A lower bound worked in full for H₂AlNH with N–H1 at 1.7 Å, (3e, 3o)

The model geometry is planar C2v, with these bond lengths in Å: Al–N 1.75; N–H1 1.01; Al–H2, Al–H3 1.59. Angles: Al–N–H1 180°, H2–Al–N 117°. From there N–H1 is set to 1.7 Å, the pieces moving rigidly. H is the Coulomb Hamiltonian of 3 electrons in the 3 natural orbitals of a ²B₂ CASSCF/cc-pVDZ solution, with 10 inner orbitals (6 a₁, 2 b₁, 2 b₂) kept full.

Orbitals (C2v labels; main atomic weights):
1 (a₁): σ(N–H1); N 2p 50%, H1 1s 43%
2 (b₂): N 2p
3 (a₁): σ*(N–H1); H1 1s 57%, N 2p 35%

With E_pq = Σ_σ a†_pσ a_qσ, and leaving out the constant energy of the nuclei and inner orbitals, H = Σ h_pq E_pq + ½ Σ (pq|rs)(E_pq E_rs − δ_qr E_ps). The integrals below, rounded to whole millihartrees (mEh), define this finite model, whose lower bounds say nothing about the continuum. Those not related to them by permutation symmetry are zero.
h₁₁ = −1448, h₂₂ = −1373, h₃₃ = −1167, h₁₃ = −200
(11|11) = 518, (22|22) = 650, (33|33) = 551, (11|22) = 452, (11|33) = 519, (22|33) = 445
(12|12) = 23, (13|13) = 186, (23|23) = 22
(11|13) = 32, (12|23) = 21, (13|22) = 166, (13|33) = 3

Enclose its lowest doublet energy E by a trial state and a certificate short enough to check.

Energy bounds are rounded outwards (lower ones down, upper ones up), and floors on eigenvalues and the certificate's constant are rounded down. Gaps come from the printed energies.

The determinant Φ with occupations |210⟩ has E₀ = 2h₁₁ + h₂₂ + (11|11) + 2(11|22) − (12|12) = −2870. These orthogonal functions have its spin:
E₃₁²Φ/2, with coupling to Φ (13|13) = 186, lies −2h₁₁ + 2h₃₃ − (11|11) + (33|33) − 2(11|22) + 2(22|33) + (12|12) − (23|23) = 582 above it
E₂₁E₃₂Φ, with squared norm 2 and coupling to Φ −h₁₃ − (11|13) + 2(12|23) − (13|22) = 44
On Φ and these, H − E₀ has the lower triangle [0; 186, 582; 44, 10, 434]. The coefficients 1, −0.29, −0.07 give E ≤ −2870 − 62.5612/1.0939 ≤ −2927.19. Full CI, which is numerically exact, gives E ≤ −2929.619, so the correlation energy E₀ − E is 59.619 mEh.

On 3 electrons, H is a sum over pairs of K = (h + h′)/2 + v, where h and h′ act on the pair's two electrons and v is their repulsion. A doublet has on average 1.5 singlet and 1.5 triplet pairs. Each costs at least K's lowest eigenvalue for its spin (the D condition). The normalized pair 11 has 2×(−1448)/2 + 518 = −930.0, and 12 has (−1448 − 1373)/2 + 452 ± 23. Here are K's blocks, as rounded lower triangles, each with a floor on its eigenvalues that was proved by exact elimination.
Singlet 11, 13, 22, 33: [−930.0; −96.2, −602.5; 23.0, 29.7, −723.0; 186.0, −137.2, 22.0, −616.0] ≥ −1019.6
Singlet 12, 23: [−935.5; 87.0, −803.0] ≥ −978.7
Triplet 12, 23: [−981.5; −45.0, −847.0] ≥ −995.2
Triplet 13: −974.5
So E ≥ −1.5×1019.6 − 1.5×995.2 = −3022.2, a gap of 155% of the correlation energy.

Holes give the Q condition. The full shell has the Fock elements F₁₁ = −1448 + 518 + 2×452 − 23 + 2×519 − 186 = 803, F₂₂ = −1373 + 650 + 2×452 − 23 + 2×445 − 22 = 1026, F₃₃ = −1167 + 551 + 2×519 − 186 + 2×445 − 22 = 1104 and F₁₃ = 146, and the energy tr(h + F) = −1055. Its 3 holes have −F for h and the same repulsion, and form 1.5 singlet and 1.5 triplet pairs.
Singlet 11, 13, 22, 33: [−285.0; −58.0, −248.5; 23.0, 29.7, −376.0; 186.0, −99.0, 22.0, −553.0] ≥ −658.8
Singlet 12, 23: [−439.5; 114.0, −598.0] ≥ −657.6
Triplet 12, 23: [−485.5; −72.0, −642.0] ≥ −670.1
Triplet 13: −620.5
So E ≥ −1055 − 1.5×658.8 − 1.5×670.1 ≥ −3048.4, a gap of 199%.

Subtracting squares first does better. Let γ_pq = ⟨E_pq⟩ and Γ_pq,rs = Σ_στ ⟨a†_pσ a†_qτ a_sτ a_rσ⟩ = Γ_qp,sr = Γ_rs,pq in a real state, so that ⟨H⟩ = Σ h_pq γ_pq + ½ Σ (pr|qs) Γ_pq,rs. ‖B‖² is ⟨B†B⟩ summed over any spin components, P†_pq = a†_p↑a†_q↓ + a†_q↑a†_p↓ (one term if p = q), and σ_pq = a†_p σ a_q with Pauli's matrices.
s₁ = ‖P†₁₃ − 0.74P†₁₁ − 0.24P†₃₃‖² = 2.6052 − 1.5476γ₁₁ − 1.0576γ₃₃ + 1.96γ₁₃ + 0.2738Γ₁₁,₁₁ + Γ₁₃,₁₃ + Γ₁₃,₃₁ + 0.0288Γ₃₃,₃₃ − 1.48Γ₁₁,₁₃ + 0.1776Γ₁₁,₃₃ − 0.48Γ₁₃,₃₃
s₂ = ‖σ₁₃ − 0.29σ₃₁ − 0.14σ₂₂‖² = 0.2523γ₁₁ + 0.0588γ₂₂ + 3γ₃₃ − 2.1682Γ₁₃,₁₃ − 1.0841Γ₁₃,₃₁ − 0.0588Γ₂₂,₂₂ + 1.74Γ₁₁,₃₃ + 0.3976Γ₁₂,₂₃ + 0.1988Γ₁₂,₃₂
s₃ = ‖P†₂₂ + 0.27P†₁₁ + 0.09P†₃₃‖² = 1.081 − 0.0729γ₁₁ − γ₂₂ − 0.0081γ₃₃ + 0.03645Γ₁₁,₁₁ + 0.5Γ₂₂,₂₂ + 0.00405Γ₃₃,₃₃ + 0.27Γ₁₁,₂₂ + 0.0243Γ₁₁,₃₃ + 0.09Γ₂₂,₃₃
s₄ = ‖P†₁₂ + 0.33P†₂₃‖² = 2.2178 − γ₁₁ − 1.1089γ₂₂ − 0.1089γ₃₃ − 0.66γ₁₃ + Γ₁₂,₁₂ + Γ₁₂,₂₁ + 0.1089Γ₂₃,₂₃ + 0.1089Γ₂₃,₃₂ + 0.66Γ₁₂,₂₃ + 0.66Γ₁₂,₃₂

In ⟨H⟩ − 110s₁ − 73.7s₂ − 60.5s₃ − 9.6s₄, these coefficients change:
constant: −2.6052×110 − 1.081×60.5 − 2.2178×9.6 ≥ −373.27
γ₁₁: −1448 + 1.5476×110 − 0.2523×73.7 + 0.0729×60.5 + 9.6 ≈ −1282.35
γ₂₂: −1373 − 0.0588×73.7 + 60.5 + 1.1089×9.6 ≈ −1306.19
γ₃₃: −1167 + 1.0576×110 − 3×73.7 + 0.0081×60.5 + 0.1089×9.6 ≈ −1270.23
γ₁₃: −400 − 1.96×110 + 0.66×9.6 ≈ −609.26
Γ₁₁,₁₁: 259 − 0.2738×110 − 0.03645×60.5 ≈ 226.68
Γ₁₂,₁₂: 452 − 9.6 = 442.4
Γ₁₂,₂₁: 23 − 9.6 = 13.4
Γ₁₃,₁₃: 519 − 110 + 2.1682×73.7 ≈ 568.8
Γ₁₃,₃₁: 186 − 110 + 1.0841×73.7 ≈ 155.9
Γ₂₂,₂₂: 325 + 0.0588×73.7 − 0.5×60.5 ≈ 299.08
Γ₂₃,₂₃: 445 − 0.1089×9.6 ≈ 443.95
Γ₂₃,₃₂: 22 − 0.1089×9.6 ≈ 20.95
Γ₃₃,₃₃: 275.5 − 0.0288×110 − 0.00405×60.5 ≈ 272.09
Γ₁₁,₁₃: 64 + 1.48×110 = 226.8
Γ₁₁,₂₂: 23 − 0.27×60.5 ≈ 6.67
Γ₁₁,₃₃: 186 − 0.1776×110 − 1.74×73.7 − 0.0243×60.5 ≈ 36.76
Γ₁₂,₂₃: 42 − 0.3976×73.7 − 0.66×9.6 ≈ 6.36
Γ₁₂,₃₂: 332 − 0.1988×73.7 − 0.66×9.6 ≈ 311.01
Γ₁₃,₃₃: 6 + 0.48×110 = 58.8
Γ₂₂,₃₃: 22 − 0.09×60.5 ≈ 16.56
Sharing each, unrounded, among its equal moments gives new integrals, and a new K.
Singlet 11, 13, 22, 33: [−828.99; −55.04, −551.59; 6.67, 29.70, −708.02; 36.76, −173.83, 16.56, −726.05] ≥ −840.79
Singlet 12, 23: [−838.47; 6.37, −823.30] ≥ −840.80
Triplet 12, 23: [−865.27; −0.01, −865.21] ≥ −865.28
Triplet 13: at least −863.40
So E ≥ −373.27 − 1.5×840.80 − 1.5×865.28 = −2932.39, a gap of 4.6%, and with the short trial state −2932.39 ≤ E ≤ −2927.19.

What each square buys, with the weights optimized afresh each time:
square | E ≥ with those up to it | E ≥ with all but it
s₁ | −2973.6 | −3006.3
s₂ | −2941.3 | −2959.8
s₃ | −2936.0 | −2941.3
s₄ | −2932.4 | −2936.0

A semidefinite program over all squares of aa, a†a† and a†a (DQG) certifies −2932.07 (a gap of 4.1%, in 0.01 s). Adding T1 and T2′, the sums of two squares of cubic operators whose three-electron terms cancel, gives −2929.620 (exact but for rounding).